Ternary alloy on the centred rectangular lattice: how to share the energy among clusters

The infinite centred rectangular lattice consists of the integer points (x, y) with x + y even, with metric R² = x² + 2y². Each site holds an atom X, Y or Z. An X or Y has the energy −μ, and a pair of them has V, labelled by its symmetry class and species. Z has no energy.

class | R² | example | pairs per site
1 | 3 | (0,0) to (1,1) | 2
2 | 4 | (0,0) to (2,0) | 1

Bound the ground-state energy per site, E₀, for (V₁_XX, V₁_YY, V₁_XY, V₂_XX, V₂_YY, V₂_XY, μ_X, μ_Y) = (8, 8, 8, 5, 2, −3, 6, 3), (5, 2, 1, 4, 4, −1, 8, 4) and (6, 4, 3, −2, 4, 4, 9, 13).

With θ and P the fractions of sites and of ordered pairs that hold those species, the energy per site is E = 2V₁_XX P₁_XX + 2V₁_YY P₁_YY + 4V₁_XY P₁_XY + V₂_XX P₂_XX + V₂_YY P₂_YY + 2V₂_XY P₂_XY − μ_X θ_X − μ_Y θ_Y. If a cluster's energy ε averages to E over its symmetry images, then E₀ ≥ min ε. Equal shares divide each coefficient by the number of such terms in the cluster. Optimized shares, from a linear program, move weight between terms that are congruent under the lattice's symmetries. Consistent marginals also allow differences of congruent products that are not in H, which average to zero too. Every bound is checked exactly on all states. The clusters need not be nested, and a site's letter also stands for its value.

sites | cluster | terms in θ_X, θ_Y, P₁_XX, P₁_YY, P₁_XY, P₂_XX, P₂_YY, P₂_XY | states up to symmetry
4 | a (1,−1), b (0,0), c (2,0), d (1,1) | 4, 4, 4, 4, 8, 1, 1, 2 | 36
5 | a (0,0), b (2,0), c (1,1), d (0,2), e (2,2) | 5, 5, 4, 4, 8, 2, 2, 4 | 81
6 | a (0,0), b (2,0), c (−1,1), d (3,1), e (0,2), f (2,2) | 6, 6, 4, 4, 8, 2, 2, 4 | 216
7 | a (0,0), b (2,0), c (−1,1), d (1,1), e (3,1), f (0,2), g (2,2) | 7, 7, 8, 8, 16, 4, 4, 8 | 648

The 4-site cluster can be checked by hand. The table below lists its states up to symmetry, with their sums of the terms in θ_X, θ_Y, P₁_XX, P₁_YY, P₁_XY, P₂_XX, P₂_YY, P₂_XY, and their energies.
For (8, 8, 8, 5, 2, −3, 6, 3), equal shares for (θ_X, θ_Y, P₁_XX, P₁_YY, P₁_XY, P₂_XX, P₂_YY, P₂_XY) are (−3/2, −3/4, 4, 4, 4, 5, 2, −3), which gives ε₁ ≥ −21/4. Adding −(3/8)(aˣ + dˣ) + (3/8)(bˣ + cˣ) − (9/8)(aʸ + dʸ) + (9/8)(bʸ + cʸ) (aˣ is 1 if a holds X, and otherwise 0), which averages to 0, gives ε₁′ ≥ −15/4.
For (5, 2, 1, 4, 4, −1, 8, 4), equal shares are (−2, −1, 5/2, 1, 1/2, 4, 4, −1), which gives ε₂ ≥ −4. Adding (1/6)(aˣ + dˣ) − (1/6)(bˣ + cˣ) − (1/2)(aʸ + dʸ) + (1/2)(bʸ + cʸ) + (1/4)(aʸbˣ + aʸcˣ + bˣdʸ + cˣdʸ) − (1/4)(aˣbʸ + aˣcʸ + bʸdˣ + cʸdˣ), which averages to 0, gives ε₂′ ≥ −11/3.
For (6, 4, 3, −2, 4, 4, 9, 13), equal shares are (−9/4, −13/4, 3, 2, 3/2, −2, 4, 4), which gives ε₃ ≥ −7. Adding −(3/8)(aˣ + dˣ) + (3/8)(bˣ + cˣ) + (3/8)(aʸ + dʸ) − (3/8)(bʸ + cʸ) − (1/16)(aʸbˣ + aʸcˣ + bˣdʸ + cˣdʸ) + (1/16)(aˣbʸ + aˣcʸ + bʸdˣ + cʸdˣ), which averages to 0, gives ε₃′ ≥ −23/4.

abcd | sums of its terms | 4ε₁ | 8ε₁′ | 2ε₂ | 12ε₂′ | 4ε₃ | 16ε₃′
ZZZZ | 0, 0, 0, 0, 0, 0, 0, 0 | 0 | 0 | 0 | 0 | 0 | 0
ZZZX | 1, 0, 0, 0, 0, 0, 0, 0 | −6 | −15 | −4 | −22 | −9 | −42
ZZZY | 0, 1, 0, 0, 0, 0, 0, 0 | −3 | −15 | −2 | −18 | −13 | −46
ZZXZ | 1, 0, 0, 0, 0, 0, 0, 0 | −6 | −9 | −4 | −26 | −9 | −30
ZZXX | 2, 0, 1, 0, 0, 0, 0, 0 | 4 | 8 | −3 | −18 | −6 | −24
ZZXY | 1, 1, 0, 0, 1, 0, 0, 0 | 7 | 8 | −5 | −35 | −16 | −53
ZZYZ | 0, 1, 0, 0, 0, 0, 0, 0 | −3 | 3 | −2 | −6 | −13 | −58
ZZYX | 1, 1, 0, 0, 1, 0, 0, 0 | 7 | 20 | −5 | −25 | −16 | −75
ZZYY | 0, 2, 0, 1, 0, 0, 0, 0 | 10 | 20 | −2 | −12 | −18 | −72
ZXXZ | 2, 0, 0, 0, 0, 1, 0, 0 | 8 | 22 | 0 | −4 | −26 | −92
ZXXX | 3, 0, 2, 0, 0, 1, 0, 0 | 34 | 71 | 6 | 34 | −11 | −38
ZXXY | 2, 1, 0, 0, 2, 1, 0, 0 | 37 | 71 | 0 | −4 | −27 | −92
ZXYZ | 1, 1, 0, 0, 0, 0, 0, 1 | −21 | −30 | −8 | −44 | −6 | −24
ZXYX | 2, 1, 1, 0, 1, 0, 0, 1 | 5 | 19 | −6 | −33 | 3 | 7
ZXYY | 1, 2, 0, 1, 1, 0, 0, 1 | 8 | 19 | −7 | −41 | −5 | −15
ZYYZ | 0, 2, 0, 0, 0, 0, 1, 0 | 2 | 22 | 4 | 36 | −10 | −52
ZYYX | 1, 2, 0, 0, 2, 0, 1, 0 | 28 | 71 | 2 | 20 | −7 | −44
ZYYY | 0, 3, 0, 2, 0, 0, 1, 0 | 31 | 71 | 6 | 42 | −7 | −34
XZZX | 2, 0, 0, 0, 0, 0, 0, 0 | −12 | −30 | −8 | −44 | −18 | −84
XZZY | 1, 1, 0, 0, 0, 0, 0, 0 | −9 | −30 | −6 | −40 | −22 | −88
XZXX | 3, 0, 2, 0, 0, 0, 0, 0 | 14 | 25 | −2 | −10 | −3 | −18
XZXY | 2, 1, 1, 0, 1, 0, 0, 0 | 17 | 25 | −4 | −27 | −13 | −47
XZYX | 2, 1, 0, 0, 2, 0, 0, 0 | 17 | 37 | −8 | −44 | −19 | −92
XZYY | 1, 2, 0, 1, 1, 0, 0, 0 | 20 | 37 | −5 | −31 | −21 | −89
XXXX | 4, 0, 4, 0, 0, 1, 0, 0 | 60 | 120 | 12 | 72 | 4 | 16
XXXY | 3, 1, 2, 0, 2, 1, 0, 0 | 63 | 120 | 6 | 34 | −12 | −38
XXYX | 3, 1, 2, 0, 2, 0, 0, 1 | 31 | 68 | −4 | −22 | 12 | 38
XXYY | 2, 2, 1, 1, 2, 0, 0, 1 | 34 | 68 | −5 | −30 | 4 | 16
XYYX | 2, 2, 0, 0, 4, 0, 1, 0 | 54 | 120 | 0 | 4 | −4 | −36
XYYY | 1, 3, 0, 2, 2, 0, 1, 0 | 57 | 120 | 4 | 26 | −4 | −26
YZZY | 0, 2, 0, 0, 0, 0, 0, 0 | −6 | −30 | −4 | −36 | −26 | −92
YZXY | 1, 2, 0, 0, 2, 0, 0, 0 | 20 | 25 | −6 | −44 | −23 | −76
YZYY | 0, 3, 0, 2, 0, 0, 0, 0 | 23 | 37 | −2 | −18 | −23 | −86
YXXY | 2, 2, 0, 0, 4, 1, 0, 0 | 66 | 120 | 0 | −4 | −28 | −92
YXYY | 1, 3, 0, 2, 2, 0, 0, 1 | 37 | 68 | −6 | −38 | −4 | −6
YYYY | 0, 4, 0, 4, 0, 0, 1, 0 | 60 | 120 | 8 | 48 | −4 | −16

For (8, 8, 8, 5, 2, −3, 6, 3), take species Y at (0,0); species X at (0,2); otherwise species Z, with periods (2,2), (2,−2) (4-site cell). Its moments (θ_X, θ_Y, P₁_XX, P₁_YY, P₁_XY, P₂_XX, P₂_YY, P₂_XY) are (1/4, 1/4, 0, 0, 0, 0, 0, 1/4), so E₀ ≤ −15/4. The table gives a lowest state of each cluster under equal shares, and its lower bounds. Gaps, in brackets, are relative to the ordering energy (a uniformly random configuration’s energy minus this one’s), 38/9 + 15/4 = 287/36. Consistent marginals gain nothing over optimized shares on these clusters.

sites | lowest state | equal | optimized
4 | ZXYZ | −21/4 (19%) | −15/4
5 | XYZXY | −33/5 (36%) | −15/4
6 | XYZZXY | −6 (28%) | −15/4
7 | XYZZZXY | −57/14 (4.0%) | −15/4

So E₀ = −15/4. On 4 sites equal shares pick ZXYZ, which, averaged over the cluster's symmetries, gives ⟨bʸ⟩ = 1/2 but ⟨aʸ⟩ = 0, although these are congruent.

For (5, 2, 1, 4, 4, −1, 8, 4), take species Y where x ≡ 0 mod 3; species X for 2; otherwise species Z (3-site cell). Its moments are (1/3, 1/3, 0, 0, 1/6, 0, 0, 1/6), so E₀ ≤ −11/3. Gaps, in brackets, are relative to the ordering energy, −4/3 + 11/3 = 7/3. Consistent marginals gain nothing over optimized shares on these clusters.

sites | lowest state | equal | optimized
4 | ZXYZ | −4 (14%) | −11/3
5 | XYZXY | −29/5 (91%) | −11/3
6 | XYZXXY | −16/3 (71%) | −5 (57%)
7 | XYYZXXY | −65/14 (42%) | −11/3

So E₀ = −11/3.

For (6, 4, 3, −2, 4, 4, 9, 13), take species Y at (0,0); species Z at (0,2); otherwise species X, with periods (2,2), (2,−2) (4-site cell). Its moments are (1/2, 1/4, 0, 0, 1/4, 1/2, 0, 0), so E₀ ≤ −23/4. Gaps, in brackets, are relative to the ordering energy, −8/3 + 23/4 = 37/12. Consistent marginals gain nothing over optimized shares on these clusters.

sites | lowest state | equal | optimized
4 | YXXY | −7 (41%) | −23/4
5 | XXZXX | −46/5 (112%) | −23/4
6 | XXZZXX | −8 (73%) | −13/2 (24%)
7 | XXYZYXX | −48/7 (36%) | −23/4

So E₀ = −23/4.

The linear programs for the two largest clusters took 0.08 s on 6 sites and 0.2 s on 7 sites.